A ladder of bounds on the lowest ¹Σ⁺, ³Σ⁺ and ³Π levels of He₄H⁷⁺ (line, R = 1.25 bohr)

Two electrons move in the continuum around fixed nuclei: He(1), He(2), He(3), He(4) and H lie on a line in that order, with spacing R, where R = 1.25. In atomic units Ĥ = h₁ + h₂ + 1/r₁₂, with h = −∇²/2 − 2/r_He(1) − 2/r_He(2) − 2/r_He(3) − 2/r_He(4) − 1/r_H. Energies omit the nuclear repulsion, 2/1.25 + 3·4/1.25 + 2/2.5 + 2·4/2.5 + 2/3.75 + 4/3.75 + 2/5 = 17.2. The point group is C∞v, of whose rotations about the z axis only multiples of 45° are used to sort the states. In each of the sectors ¹Σ⁺ (totally symmetric), ³Σ⁺ and ³Π (transforming like x), the levels are E₀ ≤ E₁ ≤ …, with each multiplet counted once. Enclose E₀.

Bounds are rounded outwards (lower ones and ρ down, upper ones up). Percentage gaps come from the printed numbers.

The simplest bound unites the centres. With the hydrogen-like g_A = −∇²/2 − 9/r_A, h = (2/9)g_He(1) + (2/9)g_He(2) + (2/9)g_He(3) + (2/9)g_He(4) + (1/9)g_H, so dropping the repulsion and filling each g's shells gives at least −81 for singlets (1s²) and −50.625 for triplets (1s 2s). The states of h below −2.5 are counted by the eigenvalues above 1 of its Birman–Schwinger kernel. Expanding that in 1425 Sturmians, with a bound on the rest, shows that eigenvalue number 16 is at most 0.984, so there are only 15: 7×σ + 3×π + δ. Gaussian orbitals |i⟩ approximate those, and 4×σ + 3×π more allow for correlation. Bounds on their residuals prove h ≥ Σ eᵢ|i⟩⟨i| − 2.5(1 − P), where P projects on all 25. These are the main ones used below, with their radius about the centre of charge, their mean inverse distance from each kind of centre (which shows where they sit) and their e:

orbital | √⟨r²⟩ | ⟨1/r_He(1)⟩ | ⟨1/r_He(2)⟩ | ⟨1/r_He(3)⟩ | ⟨1/r_He(4)⟩ | ⟨1/r_H⟩ | e
1σ | 1.01 | 0.55 | 1.29 | 1.60 | 0.75 | 0.37 | −6.671
2σ | 1.48 | 0.77 | 1.27 | 0.95 | 1.04 | 0.43 | −5.970
3σ | 1.77 | 0.87 | 0.67 | 0.98 | 1.32 | 0.57 | −5.178
4σ | 1.98 | 1.44 | 1.13 | 0.84 | 0.60 | 0.37 | −4.459
1π | 1.5 | 0.46 | 0.73 | 0.82 | 0.56 | 0.35 | −3.884
2π | 2.0 | 0.52 | 0.63 | 0.60 | 0.60 | 0.39 | −3.264
3π | 2.5 | 0.50 | 0.51 | 0.54 | 0.52 | 0.43 | −2.635

¹Σ⁺ has 11·12/2 (σ⊗σ) + 6·7/2 (π⊗π) + 1·2/2 (δ⊗δ) = 88 configurations. ³Σ⁺ has 11·10/2 (σ⊗σ) + 6·5/2 (π⊗π) = 70 configurations. ³Π has 11·6 (σ⊗π) + 6·1 (π⊗δ) = 72 configurations. Without repulsion a configuration has its bare energy, the sum of its e. A state with an electron outside P is only known to lie above −6.671 − 2.5 = −9.171, a ceiling on every bound from these orbitals. Bazley's projection restores part of the repulsion: by Cauchy–Schwarz, 1/r₁₂ is at least the operator that is (Q r₁₂ Q)⁻¹ on a set Q of configurations and 0 elsewhere, so that replacement lowers every level.

Alone in Q, a configuration is lifted by 1/⟨r₁₂⟩, which is less than its true ⟨1/r₁₂⟩, while the others stay at their bare energies. The lowest few are:

sector | configuration | bare | ⟨r₁₂⟩ | bare + 1/⟨r₁₂⟩ | ⟨1/r₁₂⟩
¹Σ⁺ | (1σ)² | −6.671 − 6.671 = −13.342 | 1.268 | −12.55 | 1.08
¹Σ⁺ | 1σ 2σ | −6.671 − 5.970 = −12.641 | 1.206 | −11.81 | 1.14
¹Σ⁺ | (2σ)² | −5.970 − 5.970 = −11.940 | 1.816 | −11.39 | 0.862
¹Σ⁺ | 1σ 3σ | −6.671 − 5.178 = −11.849 | 1.777 | −11.29 | 0.892
³Σ⁺ | 1σ 2σ | −6.671 − 5.970 = −12.641 | 2.001 | −12.14 | 0.581
³Σ⁺ | 1σ 3σ | −6.671 − 5.178 = −11.849 | 1.932 | −11.33 | 0.599
³Σ⁺ | 2σ 3σ | −5.970 − 5.178 = −11.148 | 2.530 | −10.75 | 0.519
³Σ⁺ | 1σ 4σ | −6.671 − 4.459 = −11.130 | 1.983 | −10.63 | 0.615
³Π | 1σ 1π | −6.671 − 3.884 = −10.555 | 1.771 | −9.99 | 0.663
³Π | 1σ 2π | −6.671 − 3.264 = −9.935 | 2.087 | −9.46 | 0.566
³Π | 2σ 1π | −5.970 − 3.884 = −9.854 | 1.971 | −9.35 | 0.599
³Π | 1σ 3π | −6.671 − 2.635 = −9.306 | 2.464 | −8.90 | 0.495

With Q made of all configurations of the lowest orbitals (24 s in all), each sector's first two levels are bounded as follows:

orbitals | size of Q in ¹Σ⁺ | E₀ ≥ | E₁ ≥ | size of Q in ³Σ⁺ | E₀ ≥ | E₁ ≥ | size of Q in ³Π | E₀ ≥ | E₁ ≥
1 | 1 | −12.641 | −12.554 | 0 | −12.641 | −11.849 | 0 | −10.555 | −9.935
2 | 3 | −12.525 | −11.849 | 1 | −12.142 | −11.849 | 0 | −10.555 | −9.935
3 | 6 | −12.498 | −11.798 | 3 | −12.116 | −11.331 | 0 | −10.555 | −9.935
4 | 10 | −12.491 | −11.760 | 6 | −12.105 | −11.312 | 0 | −10.555 | −9.935
8 | 13 | −12.484 | −11.753 | 7 | −12.104 | −11.312 | 8 | −9.977 | −9.475
15 | 35 | −12.471 | −11.739 | 24 | −12.101 | −11.299 | 24 | −9.960 | −9.463
20 | 52 | −12.462 | −11.720 | 38 | −12.096 | −11.293 | 45 | −9.947 | −9.450
25 | 88 | −12.447 | −11.708 | 70 | −12.094 | −11.289 | 72 | −9.939 | −9.446

For a normalized ψ of K symmetrized correlated Gaussians, λ = ⟨Ĥ⟩ is an upper bound and r = (Ĥ − λ)ψ is the residual. If λ < ρ ≤ E₁, then (Ĥ − E₀)(Ĥ − ρ) ≥ 0, which gives Temple's E₀ ≥ λ − ‖r‖²/(ρ − λ). Even with half its kinetic energy, h is certified to stay above −10. So with T the electrons' kinetic energy and any s > 0, Ĥ + c ≥ (T + s)/2 for c = 20 + s/2. Dividing the product by Ĥ + c discounts the residual's short wavelengths, and gives the weighted bound E₀ ≥ λ − μ(ρ + c)/(ρ − λ) for a certified μ ≥ 2⟨r|(T + s)⁻¹|r⟩. Both norms are rounded up far enough to cover the rounding of λ.

¹Σ⁺ has ρ = −11.708, s = 5 and c = 22.5:

K | λ | ‖r‖² | μ | Temple's bound | weighted bound | seconds
4 | −12.082 | 10.2 | 0.364 | −39.4 | −22.586 | 0.1
8 | −12.241 | 7.89 | 0.204 | −27.1 | −16.372 | 0.2
16 | −12.352 | 6.65 | 0.0993 | −22.7 | −14.017 | 0.6
32 | −12.391 | 4.55 | 0.0307 | −19.06 | −12.877 | 1.3
64 | −12.4038 | 2.34 | 0.00602 | −15.77 | −12.4972 | 3.5
128 | −12.4061 | 1.11 | 0.000924 | −14.00 | −12.4204 | 14
256 | −12.40650 | 0.411 | 8.60×10⁻⁵ | −12.995 | −12.40783 | 50

In the last row ρ − λ = 0.69850, so the weighted bound subtracts 8.60×10⁻⁵·10.792/0.69850 ≤ 0.00133.

³Σ⁺ has ρ = −11.289, s = 5 and c = 22.5:

K | λ | ‖r‖² | μ | Temple's bound | weighted bound | seconds
4 | −11.730 | 11.1 | 0.382 | −37.0 | −21.442 | 0.2
8 | −11.930 | 9.03 | 0.218 | −26.1 | −15.743 | 0.4
16 | −12.030 | 7.16 | 0.0878 | −21.70 | −13.359 | 0.9
32 | −12.068 | 4.63 | 0.0252 | −18.02 | −12.431 | 1.9
64 | −12.0780 | 2.40 | 0.00476 | −15.12 | −12.1457 | 4.6
128 | −12.07984 | 0.976 | 0.000672 | −13.32 | −12.08937 | 13
256 | −12.080077 | 0.397 | 6.42×10⁻⁵ | −12.582 | −12.080987 | 51

In the last row ρ − λ = 0.791077, so the weighted bound subtracts 6.42×10⁻⁵·11.211/0.791077 ≤ 0.000910.

³Π has ρ = −9.446, s = 5 and c = 22.5 (its Gaussians also reach ³Φ, which Bazley's bound puts above −9.171):

K | λ | ‖r‖² | μ | Temple's bound | weighted bound | seconds
4 | −9.717 | 5.38 | 0.212 | −29.6 | −19.929 | 0.2
8 | −9.826 | 4.38 | 0.108 | −21.4 | −13.537 | 0.4
16 | −9.890 | 3.20 | 0.0458 | −17.10 | −11.237 | 1
32 | −9.912 | 2.18 | 0.0144 | −14.60 | −10.316 | 2.4
64 | −9.9187 | 1.21 | 0.00329 | −12.48 | −10.0096 | 6.9
128 | −9.9200 | 0.594 | 0.000748 | −11.18 | −9.9406 | 22
256 | −9.92031 | 0.236 | 0.000119 | −10.418 | −9.92359 | 92

In the last row ρ − λ = 0.47431, so the weighted bound subtracts 0.000119·13.054/0.47431 ≤ 0.00328.

Here are the lower bounds together. In brackets is each one's gap to the best upper bound, relative to the ionization energy (the ion's ground energy, from a separate trial function, less this level's upper bound: −6.667 + 12.406 = 5.739 for ¹Σ⁺, −6.667 + 12.080 = 5.413 for ³Σ⁺, −6.667 + 9.920 = 3.253 for ³Π).

method | ¹Σ⁺ | ³Σ⁺ | ³Π
united centres | −81 (1195%) | −50.625 (712%) | −50.625 (1251%)
bare | −13.342 (16%) | −12.641 (10%) | −10.555 (20%)
Bazley, one configuration | −12.641 (4.1%) | −12.142 (1.1%) | −9.991 (2.2%)
Bazley, 25 orbitals | −12.447 (0.71%) | −12.094 (0.26%) | −9.939 (0.57%)
Temple | −12.995 (10%) | −12.582 (9.3%) | −10.418 (15%)
weighted | −12.40783 (0.023%) | −12.080987 (0.017%) | −9.92359 (0.10%)
E₀ ∈ | [−12.40783, −12.40650] | [−12.080987, −12.080077] | [−9.92359, −9.92031]

³Σ⁺ − ¹Σ⁺ is in [0.325513, 0.327753], and the first row whose bound on ³Σ⁺ proves that order is "Bazley, one configuration". ³Π − ¹Σ⁺ is in [2.48291, 2.48752], and the first row whose bound on ³Π proves that order is "bare". Adding 17.2 for the centres puts ¹Σ⁺ above 4.792, at least 8.792 above separated ground-state He⁺ + He⁺ + He²⁺ + He²⁺ + H⁺ (−2 − 2 = −4). Adding 17.2 for the centres puts ³Σ⁺ above 5.119, at least 9.119 above separated ground-state He⁺ + He⁺ + He²⁺ + He²⁺ + H⁺. The lowest triplet is ³Σ⁺, as the same methods give ³Π ≥ −9.92359 and at least −9.171 in every other sector. The last trial functions have these means, which are not bounds (Σ runs over the electrons, and equivalent centres are averaged):

state | kinetic energy | r₁₂ | 1/r₁₂ | Σ1/r_He(1) | Σ1/r_He(2) | Σ1/r_He(3) | Σ1/r_He(4) | Σ1/r_H
¹Σ⁺ | 3.958 | 1.67 | 0.788 | 1.211 | 2.537 | 2.799 | 1.642 | 0.774
³Σ⁺ | 4.477 | 2.18 | 0.526 | 1.386 | 2.476 | 2.370 | 1.892 | 0.834
³Π | 3.432 | 1.97 | 0.593 | 1.026 | 1.979 | 2.279 | 1.325 | 0.727